Weighted Anderson clusters for the spin-½ Heisenberg chain with pendant triangles

Each cell n ∈ ℤ has spins aₙ, bₙ and cₙ of length ½ (ħ = 1), and

H = Σₙ [aₙ·aₙ₊₁ + 1.5 (aₙ·bₙ + aₙ·cₙ) + bₙ·cₙ].

Bound the ground-state energy per cell, e, by sharing each coupling among its copies in a finite cluster, equally and then optimally.

Gaps come from the printed, rounded bounds.

If the translates of K add up to H, then e is at least K's lowest level. All bounds are verified and rounded outwards. On the consecutive sites a₁, b₁, c₁, a₂ (written a₁…a₂), equal shares give

K = a₁·a₂ + (3/2) (a₁·b₁ + a₁·c₁) + b₁·c₁.

For total spin 0, with a₁ + b₁ of length 0 or 1, the matrix is [[−9/8, √3/8], [√3/8, −11/8]]. The sectors of K begin at −1.5 for total spin 0 (2 multiplets), −1.443 for 1 (3) and 1.25 for 2 (1). So e ≥ −1.5.

On a₁…a₃, equal shares give

K = (1/2) (a₁·a₂ + a₂·a₃ + b₁·c₁ + b₂·c₂) + (3/4) (a₁·b₁ + a₂·b₂ + a₁·c₁ + a₂·c₂).

The sectors of K begin at −1.4164 for total spin ½ (14 multiplets), −1.353 for 3/2 (14), −0.407 for 5/2 (6) and 1.25 for 7/2 (1). The lowest is a root of 32λ³ + 68λ² + 30λ − 3. So e ≥ −1.417.

The lowest multiplet has ⟨a₁·a₂⟩ = −0.17 and ⟨a₂·a₃⟩ = −0.71; ⟨a₁·b₁⟩ = −0.48 and ⟨a₂·b₂⟩ = 0.00; ⟨a₁·c₁⟩ = −0.48 and ⟨a₂·c₂⟩ = 0.00; ⟨b₁·c₁⟩ = 0.25 and ⟨b₂·c₂⟩ = −0.75. To first order, moving part of a positive coupling to a copy with a higher mean raises the level, though the joint optimum need not follow this for every copy. Optimizing and rounding gives

K = 0.6 a₁·a₂ + 0.4 a₂·a₃ + 0.2 a₁·b₁ + 1.3 a₂·b₂ + 0.2 a₁·c₁ + 1.3 a₂·c₂ + 0.1 b₁·c₁ + 0.9 b₂·c₂.

The sectors of K begin at −1.389 for total spin ½, −1.342 for 3/2, −1.111 for 5/2 and 1.25 for 7/2. So e ≥ −1.389.

Matrix-product states of bond dimension χ give e ≤ −1.324 (χ = 2), −1.345 (χ = 4), −1.354 (χ = 8), −1.355 (χ = 16), −1.3557 (χ = 32) and −1.35579 (χ = 48). For 13 of the 28 clusters tried, picked by their results, the table has the lower bound with equal shares, that level's total spin, and the bound with optimized shares. A gap is the distance to −1.35579 as a fraction of |e| ≈ 1.35579.

cluster | spins | states | equal shares | total spin | gap | optimized | gap | time
a₁…a₂ | 4 | 16 | −1.5 | 0 | 11% | −1.5 | 11% | 0.01 s
c₁…a₃ | 5 | 32 | −1.5 | ½ | 11% | −1.5 | 11% | 0.01 s
a₁…c₂ | 6 | 64 | −1.5 | 0 | 11% | −1.5 | 11% | 0.01 s
a₁…a₃ | 7 | 128 | −1.417 | ½ | 4.5% | −1.389 | 2.4% | 0.03 s
c₁…a₄ | 8 | 256 | −1.417 | degenerate | 4.5% | −1.389 | 2.4% | 0.07 s
a₁…c₃ | 9 | 512 | −1.390 | ½ | 2.5% | −1.376 | 1.5% | 0.06 s
a₁…a₄ | 10 | 1024 | −1.406 | 0 | 3.7% | −1.371 | 1.1% | 0.2 s
b₁…b₄ | 10 | 1024 | −1.875 | 0 | 38% | −1.389 | 2.4% | 0.5 s
c₁…c₄ | 10 | 1024 | −1.390 | degenerate | 2.5% | −1.376 | 1.5% | 0.1 s
a₁…b₄ | 11 | 2048 | −1.521 | ½ | 12% | −1.371 | 1.1% | 0.7 s
a₁…c₄ | 12 | 4096 | −1.384 | 0 | 2.1% | −1.370 | 1.0% | 3 s
a₁…a₅ | 13 | 8192 | −1.389 | ½ | 2.4% | −1.3658 | 0.74% | 2 s
c₁…a₆ | 14 | 16384 | −1.389 | degenerate | 2.4% | −1.3658 | 0.74% | 11 s

So −1.3658 ≤ e ≤ −1.35579. The lower bound comes from the row a₁…a₅, whose shares are listed below. Optimized, a₁…c₃ already beats the −1.384 of twelve spins with equal shares. The cluster b₁…b₄, which cuts a₁·a₂, a₁·b₁, a₁·c₁ on the left and a₄·a₅, a₄·c₄, b₄·c₄ on the right, leaves an optimized gap of 0.03321, which is 2.2 times the 0.01521 of a₁…a₄, which cuts a₀·a₁ on the left and a₄·a₅, a₄·b₄, a₄·c₄ on the right. On a₁…b₄ optimizing gains 0.150. With the rest kept equal, reweighting aₙ·aₙ₊₁ and bₙ·cₙ alone recovers 5% of the unrounded gain; aₙ·bₙ and aₙ·cₙ alone, 93% (separate gains need not add up).

On a₁…a₅, the rounded shares below, listed from left to right, prove e ≥ −1.3658. At the optimum, some state of the lowest level gives all copies of a term one mean. The means are uncertified.

term | copies' means at equal shares | new shares | common mean at the optimum | trial state
aₙ·aₙ₊₁ | −0.17, −0.17, −0.17, −0.71 | 0.162, 0.412, 0.349, 0.077 | −0.179 | −0.164
aₙ·bₙ | −0.49, −0.48, −0.48, 0.00 | 0.054, 0.454, 0.704, 0.288 | −0.479 | −0.481
aₙ·cₙ | −0.49, −0.48, −0.48, 0.00 | 0.054, 0.454, 0.704, 0.288 | −0.479 | −0.481
bₙ·cₙ | 0.25, 0.25, 0.25, −0.75 | 0.049, 0.178, 0.601, 0.172 | 0.250 | 0.250

Periodic rings have the uncertified energies per cell −1.3186 for 3 cells (above [−1.3658, −1.35579]), −1.3647 for 4 (inside) and −1.3444 for 5 (above).

With coupling J on aₙ·aₙ₊₁ and bₙ·cₙ, the cluster a₁…a₃ has these rounded best shares. The upper bounds use χ ≤ 16.

J | equal-share bound | shares of aₙ·aₙ₊₁ | aₙ·bₙ | aₙ·cₙ | bₙ·cₙ | e ≥ | e ≤
0.25 | −1.4612 | 0.15, 0.1 | 0.2, 1.3 | 0.2, 1.3 | 0.125, 0.125 | −1.4594 | −1.4531
0.5 | −1.434 | 0.25, 0.25 | 0.25, 1.25 | 0.25, 1.25 | −0.25, 0.75 | −1.428 | −1.413
1.5 | −1.875 | 0.75, 0.75 | 0.75, 0.75 | 0.75, 0.75 | 0.75, 0.75 | −1.875 | −1.789
2 | −2.5 | 1, 1 | 0.75, 0.75 | 0.75, 0.75 | 1, 1 | −2.5 | −2.385